Lattice gas on the trillium lattice, with V₁, V₂, V₃ and W

The infinite trillium lattice has sites (2,1,−1), (0,0,0), (−1,2,1), (1,−1,2), repeated with periods (4,0,0), (0,4,0) and (0,0,4), with metric R² = x² + y² + z². Each site has an occupation n = 0 or 1, and H = Σ V nᵢnⱼ + Σ W nᵢnⱼnₖ, counting each pair once, with couplings labelled by symmetry class. W acts on every image of the triangle (2,1,−1), (0,0,0), (−1,2,1) (6 per site).

class | R² | example | pairs per site
1 | 6 | (2,1,−1) to (0,0,0) | 3
2 | 14 | (0,0,0) to (3,2,1) | 6
3 | 16 | (0,0,0) to (4,0,0) | 3

Bound the least energy per site E₀ at each density θ from 0 to 1, for (V₁, V₂, V₃, W) = (−10, 3, 3, −1) and (6, 2, −2, 1).

With spatial averages θ = ⟨n⟩, P = ⟨nᵢnⱼ⟩ and T = ⟨nᵢnⱼnₖ⟩, the energy per site is E = 3V₁P₁ + 6V₂P₂ + 3V₃P₃ + 6WT. An inequality that holds in every state of a small cluster can be averaged over all the cluster's symmetry images. That makes it a linear constraint on these moments in any configuration, periodic or not. Below, a, b, c, … are the values on a cluster's sites, in order, and brackets give the classes of their pairs. Coexisting domains of two structures attain the chord between their points (θ, E). Kanamori's method proves a chord to be E₀ by writing E minus the chord as a sum of nonnegative terms.

For (−10, 3, 3, −1), E = −30P₁ + 18P₂ + 9P₃ − 6T. A search of periodic cells suggests these structures, with moments (θ, P₁, P₂, P₃, T):
I: the empty lattice; (0, 0, 0, 0, 0); E = 0
II: particles only where y + z ≡ 0, 1, 7 mod 8 (8-site cell, space group P222₁); (1/2, 1/3, 1/6, 1/6, 1/6); E = −13/2
III: the full lattice; (1, 1, 1, 1, 1); E = −9

On the triangle a (2,1,−1), b (0,0,0), c (4,0,0) [ab, ac in class 1; bc in 3], the integer N = b+c−a has ⟨N⟩ = θ and ⟨N²⟩ = 3θ − 4P₁ + 2P₃, so N(N−1) ≥ 0 gives L₁ = θ − 2P₁ + P₃ ≥ 0.
On the triangle a (2,1,−1), b (0,0,0), c (−1,2,1) [ac in class 2; abc in T], L₂ = ⟨ac(1−b)⟩ = P₂ − T ≥ 0.
On the tetrahedron a (2,1,−1), b (0,0,0), c (−1,2,1), d (1,−1,2) [ab, bc, bd in 1; ac, ad, cd in 2], N = a−b+c+d has ⟨N⟩ = 2θ and ⟨N²⟩ = 4θ − 6P₁ + 6P₂, so N(N−1) ≥ 0 gives L₃ = θ − 3P₁ + 3P₂ ≥ 0.
Chord I–II is exact, as E + 13θ = 9L₁ + 6L₂ + 4L₃ ≥ 0.
On the sites of L₃, N = a−b+c+d has ⟨N⟩ = 2θ and ⟨N²⟩ = 4θ − 6P₁ + 6P₂, so (N−1)(N−2) ≥ 0 gives L₄ = 1 − θ − 3P₁ + 3P₂ ≥ 0.
Chord II–III is exact, as E − (−5θ − 4) = 9L₁ + 6L₂ + 4L₄ ≥ 0.

So at chemical potential μ the ground state has θ = 1/2 for −13 < μ < −5. A linear program at fixed θ also bounds E₀, starting from the range that the one-site moment leaves each term alone (Fréchet's inequalities). The table gives its bound at the θ of II as larger clusters are admitted, and the gap there, relative to the 5 by which II beats a random arrangement with the same θ, which has E = −3/2.

θ | 1/2 | gap
each term alone (Fréchet) | −18 | 230%
plus L on ≤ 3 sites | −21/2 | 80%
plus L on ≤ 4 sites | −13/2 | 0

For (6, 2, −2, 1), E = 18P₁ + 12P₂ − 6P₃ + 6T. The candidates are:
I: θ = 0, E = 0
IV: particles only where x ≡ 3 mod 4 (4-site cell, space group R32); (1/4, 0, 0, 1/4, 0); E = −3/2
V: particles only where z ≡ 0 mod 2 (4-site cell, space group C222₁); (1/2, 1/6, 1/6, 1/2, 0); E = 2
VI: vacancies only where x ≡ 3 mod 4 (4-site cell, space group R32); (3/4, 1/2, 1/2, 3/4, 1/4); E = 12
III: θ = 1, E = 30

On (0,0,0), (4,0,0) [in class 3], L₅ = ⟨b(1−a)⟩ = θ − P₃ ≥ 0.
Chord I–IV is exact, as E + 6θ = 6L₅ + 18P₁ + 12P₂ + 6T ≥ 0.
On (0,0,0), (4,0,0), (3,2,1) [bc in 1; ac in 2; ab in 3], (b+c−a)(b+c−a−1) ≥ 0 gives L₆ = θ + P₁ − P₂ − P₃ ≥ 0.
On the tetrahedron a (0,0,0), b (3,2,1), c (1,3,2), d (2,1,3) [bc, bd, cd in 1; ab, ac, ad in 2], N = a+b+c+d has ⟨N⟩ = 4θ and ⟨N²⟩ = 4θ + 6P₁ + 6P₂, so (N−1)(N−2) ≥ 0 gives L₇ = 1 − 4θ + 3P₁ + 3P₂ ≥ 0.
Chord IV–V is exact, as E − (14θ − 5) = 3L₅ + 3L₆ + 5L₇ + 6T ≥ 0.
On (2,1,−1), (0,0,0), (−1,2,1) [ab, bc in 1; ac in 2; abc in T], L₈ = ⟨(1−a)(1−b)(1−c)⟩ = 1 − 3θ + 2P₁ + P₂ − T ≥ 0.
On the tetrahedron a (2,1,−1), b (0,0,0), c (−1,2,1), d (1,−1,2) [ab, bc, bd in class 1; abc, abd, bcd in T], L₉ = ⟨abcd + b(1−a)(1−c)(1−d)⟩ = θ − 3P₁ + 3T ≥ 0.
Chord V–VI is exact, as E − (40θ − 18) = 6L₆ + 18L₈ + 8L₉ ≥ 0.
On (2,1,−1), (0,0,0) [in class 1], L₁₀ = ⟨(1−a)(1−b)⟩ = 1 − 2θ + P₁ ≥ 0.
On (2,1,−1), (0,0,0), (−1,2,1) [ab, bc in class 1; abc in T], L₁₁ = ⟨b(1−a)(1−c)⟩ = θ − 2P₁ + T ≥ 0.
Chord VI–III is exact, as E − (72θ − 42) = 6L₅ + 12L₈ + 30L₁₀ + 18L₁₁ ≥ 0.
So θ = 1/4 for −6 < μ < 14, θ = 1/2 for 14 < μ < 40 and θ = 3/4 for 40 < μ < 72.

The searches whose results were kept took 0.9 s.